Partition function of an Ising spin glass on a 2×3×3 cubic block

Spins σ = ±1 on sites a to r have H = −ΣJσσ′ over 33 bonds.
J = 1: cd, ce, dj, fl, kl, kq, mn, oq
J = −1: ac, ci, gi, ik, jl, lr
J = 2: ab, bd, bh, ef, ek, gm, hj, hn, jp, mo, op, pr, qr
J = −2: ag, df, gh, ij, io, np
Bound ln Z at kT = 2.

Bounds are rounded outwards (lower ones down, upper ones up), and the gaps between them come from the printed numbers.

As a trial state, keep only the tree ab, ag, bd, bh, ci, df, ef, ek, gm, hn, io, jp, kl, mo, op, pr, qr. Correlations multiply along it, with t₁ = tanh(1/2) = 0.46212 and t₂ = tanh(1) = 0.76159, so the other bonds' J⟨σσ⟩ are: ac via gmoi, t₁t₂⁴; cd via iomgab, −t₁t₂⁶; ce via iomgabdf, t₁t₂⁸; dj via bagmop, −t₂⁷; fl via ek, t₁t₂²; gh via ab, 2t₂³; gi via mo, t₂³; hj via bagmop, −2t₂⁷; ij via op, 2t₂³; ik via omgabdfe, t₂⁹; jl via pomgabdfek, −t₁t₂¹⁰; kq via efdbagmopr, t₂¹¹; lr via kefdbagmop, −t₁t₂¹⁰; mn via gabh, −t₂⁵; np via hbagmo, 2t₂⁷; oq via pr, t₂³. Gibbs–Bogoliubov adds (t₁t₂² + 6t₂³ + t₁t₂⁴ − t₂⁵ − t₁t₂⁶ − t₂⁷ + t₁t₂⁸ + t₂⁹ − 2t₁t₂¹⁰ + t₂¹¹)/T to 18 ln 2 + 15 ln cosh(1) + 2 ln cosh(1/2), so ln Z ≥ 20.576. Retuning the tree's correlations gives 21.167, with ci moving most, to −0.69.

If a random tree contains each bond with probability ρ, then H is the mean of tree models with couplings J/ρ, and convexity bounds ln Z from above. With the two trees
ab, bd, ce, ci, df, ef, gh, hj, ij, ik, io, jp, lr, mn, np, oq, pr
ac, ag, bd, bh, cd, dj, ek, fl, gi, gm, hn, jl, kl, kq, mo, op, qr
equally likely, ln Z ≤ 18 ln 2 + 9 ln cosh(2) + 8 ln cosh(1) ≤ 27.872. Weighting all spanning trees by Π|J| makes ρ = |J| times the effective resistance: it runs from about 0.33 on gi to about 0.67 on ek. The unrounded values give 27.600.

Any n sites can hold Σρ ≤ n − 1, and within that limit the best ρ evens out |J|/ρ. Taking the densest part each time, and then contracting it, gives the bonds among g, h, i, j, m, n, o, p, with Σ|J| = 22 for seven tree bonds; then the rest, with Σ|J| = 30 for ten tree bonds. So ln Z ≤ 18 ln 2 + 7 ln cosh(11/7) + 10 ln cosh(3/2) ≤ 27.475, whatever the signs.

Splitting Z by the relative signs of some spins merges them into one, which feels the sum of their fields. Each line bounds one branch's ln Z with its own best ρ, after any constant ΣJσσ′/T among the merged spins.
j = n: field d + 4h − 2i − l + m; 17 ln 2 + ln cosh(2) + 8 ln cosh(3/2) + 7 ln cosh(10/7) ≤ 25.491
j = −n: field d − 2i − l − m + 4p; 17 ln 2 + ln cosh(2) + 4 ln cosh(3/2) + 11 ln cosh(16/11) ≤ 25.490
j = n = g: field −2a + d + 2h − 3i − l + 3m; 16 ln 2 + 3 ln cosh(5/3) + 12 ln cosh(17/12) ≤ 23.4842
j = n = −g: field 2a + d + 6h − i − l − m; 16 ln 2 + ln cosh(3) + 3 ln cosh(3/2) + 11 ln cosh(29/22) ≤ 23.6023
j = −n = g: field −2a + d − 2h − 3i − l + m + 4p; 16 ln 2 + ln cosh(2) + 2 ln cosh(7/4) + ln cosh(3/2) + 11 ln cosh(16/11) ≤ 24.4034
j = −n = −g: field 2a + d + 2h − i − l − 3m + 4p; 16 ln 2 + ln cosh(2) + 2 ln cosh(7/4) + ln cosh(3/2) + 11 ln cosh(16/11) ≤ 24.4034
The table sums Z over these branches and those of further splits, giving each its own retuned tree for the lower bound. The spins are picked greedily for the upper bound, in an untimed search. Gaps are relative to ln Z − 18 ln 2, which by enumeration is 9.722.
spins merged | ln Z ≥ | ln Z ≤ | gap | time
jn | 21.483 | 26.184 | 48% | 0.2 s
jng | 21.656 | 25.450 | 39% | 0.4 s
jngb | 21.849 | 24.983 | 32% | 0.6 s
jngbc | 21.902 | 24.324 | 25% | 1 s
jngbcf | 22.045 | 23.732 | 17% | 2 s
jngbcfo | 22.094 | 23.233 | 12% | 3 s
jngbcfok | 22.152 | 22.636 | 5.0% | 4 s

Of 20 rings of 4 bonds, abdc, cdfe, ghji, ghnm, hjpn, ijlk, klrq and mnpo are frustrated. Enumeration gives the levels −38 (×6), −36 (×4), −34 (×34), −32 (×100), … and ln Z = 22.199. Bethe's choice ρ = 1 gives 22.400. At other temperatures, without branching, ln Z is bounded as follows.
T | tree ≥ | exact | reweighted ≤
8 | 12.96 | 13.18 | 13.70
4 | 14.56 | 15.23 | 17.03
1 | 39.60 | 40.01 | 52.74
1/2 | 77.40 | 77.81 | 104.70